Replacing the long-range repulsion in a 12-dot piece of the triangular lattice by a short-range lower bound

The dots, with one orbital each, lie on a triangular grid:

   1       2
 3   4   5   6
   7   8   9  10
    11      12

The 21 nearest-neighbour bonds are 3–4–5–6, 7–8–9–10, 1–3, 1–4, 2–5, 2–6, 3–7, 4–7, 4–8, 5–8, 5–9, 6–9, 6–10, 7–11, 8–11, 9–12 and 10–12. The Hamiltonian is H = −t Σ hᵢⱼ + U Σ nᵢ↑nᵢ↓ + Σ Vᵢⱼnᵢnⱼ, where hᵢⱼ = Σσ (c†ᵢσ cⱼσ + h.c.) hops along a bond. Here t = 1 and U = 8, so energies are in units of t. The last sum has each pair of dots once. At r spacings apart, Vᵢⱼ is 1.6/r rounded to 0.01.

E₀ is the lowest energy of this finite extended Hubbard model with four electrons. How much of the repulsion can a short-range model keep, while staying below it as an operator?

Bounds are rounded outwards (lower ones down, upper ones up), and the uniform repulsion W is rounded down. Errors come from the printed numbers.

Up to one-body terms the repulsion is ½Σᵢⱼ Vᵢⱼnᵢnⱼ, with Vᵢᵢ = U. Its rows for inequivalent dots are:
dot 1: 8.00, 0.80, 1.60, 1.60, 0.92, 0.60, 0.92, 0.80, 0.60, 0.46, 0.60, 0.44
dot 2: 0.80, 8.00, 0.60, 0.92, 1.60, 1.60, 0.60, 0.80, 0.92, 0.80, 0.53, 0.60
dot 3: 1.60, 0.60, 8.00, 1.60, 0.80, 0.53, 1.60, 0.92, 0.60, 0.44, 0.80, 0.46
dot 4: 1.60, 0.92, 1.60, 8.00, 1.60, 0.80, 1.60, 1.60, 0.92, 0.60, 0.92, 0.60
dot 5: 0.92, 1.60, 0.80, 1.60, 8.00, 1.60, 0.92, 1.60, 1.60, 0.92, 0.80, 0.80
dot 6: 0.60, 1.60, 0.53, 0.80, 1.60, 8.00, 0.60, 0.92, 1.60, 1.60, 0.60, 0.92

Put xᵢ = nᵢ − ρᵢ, with ρ = (0.29, 0.22, 0.39, 0.39, 0.3, 0.41, 0.41, 0.3, 0.39, 0.39, 0.22, 0.29) rounded from the symmetry-averaged density of H's numerical ground state, so that Σxᵢ = 0; all eigenvalues below are on such neutral vectors. If V − W is positive semidefinite on them, dropping ½x·(V − W)x can only lower the energy. This is Onsager's argument, and it leaves the repulsion W and a one-body potential. The simpler model's ground state, tried in the full H, also gives an upper bound. A uniform on-site W can be as large as V's least eigenvalue, 5.772, whose charge pattern is (0.18, −0.20, 0.05, −0.52, 0.37, 0.13, 0.13, 0.37, −0.52, 0.05, −0.20, 0.18). With W = 5.77, the dropped term's mean in H's numerical ground state is spread over V's eigenvectors as follows.

eigenvalue v | ⟨x²⟩ along it | ½(v − 5.77)⟨x²⟩
5.772 | 0.3157 | 0.0003
5.845 | 0.3246 | 0.012
5.960 | 0.3435 | 0.033
6.016 | 0.2803 | 0.034
6.287 | 0.3296 | 0.085
6.491 | 0.2735 | 0.099
6.689 | 0.2813 | 0.129
7.123 | 0.2381 | 0.161
7.928 | 0.1906 | 0.206
8.568 | 0.1738 | 0.243
10.262 | 0.0566 | 0.127

A small semidefinite program then chooses, for each of two ranges, a W that is positive semidefinite on neutral vectors and makes that mean nearly least, and V − W ⪰ 0 is checked exactly after rounding. The table has one entry of each symmetry class where some W isn't 0.

dot or pair | V | W on-site | W up to one bond
1 | 8.00 | 5.85 | 6.94
2 | 8.00 | 6.12 | 6.78
3 | 8.00 | 6.22 | 7.11
4 | 8.00 | 5.63 | 6.75
5 | 8.00 | 5.84 | 6.74
6 | 8.00 | 5.65 | 6.77
1–3 | 1.60 | 0 | 0.77
1–4 | 1.60 | 0 | 0.59
2–5 | 1.60 | 0 | 0.45
2–6 | 1.60 | 0 | 0.58
3–4 | 1.60 | 0 | 0.65
3–7 | 1.60 | 0 | 0.61
4–5 | 1.60 | 0 | 0.50
4–7 | 1.60 | 0 | 0.48
4–8 | 1.60 | 0 | 0.49
5–6 | 1.60 | 0 | 0.49
5–8 | 1.60 | 0 | 0.55

Each interacting model's energy is certified by Cholesky factorization in every spin sector, in about 1.9 s. The best determinant found, which breaks spin symmetry with |n↑ − n↓| up to 0.29, gives −5.280, which is 0.910 above the last row's upper bound. Errors are measured from that bound, as shares of this correlation energy.

W | largest eigenvalue of V − W | dropped term's mean in H's state | Σ⟨nᵢ↑nᵢ↓⟩ in the simpler model | E₀ ≥ | E₀ ≤ | lower bound's error
none (Hartree) | 10.26 | 9.230 | 0.34 | −16.176 | −4.766 | 1097%
uniform on-site | 4.49 | 1.129 | 0.11 | −7.372 | −6.133 | 130%
on-site | 4.39 | 0.990 | 0.11 | −7.229 | −6.137 | 114%
up to one bond | 1.72 | 0.248 | 0.10 | −6.444 | −6.185 | 28%
all of V | 0.00 | 0.000 | 0.10 | −6.191 | −6.190 | –

Cutting V off in the fluctuations x, while keeping the one-body potential, isn't safe. Taking U alone or U and the bonds' Vᵢⱼ as W leaves least eigenvalues of −2.23 and −2.37 in V − W, and gives energies of about −4.235 and −5.995, both above E₀.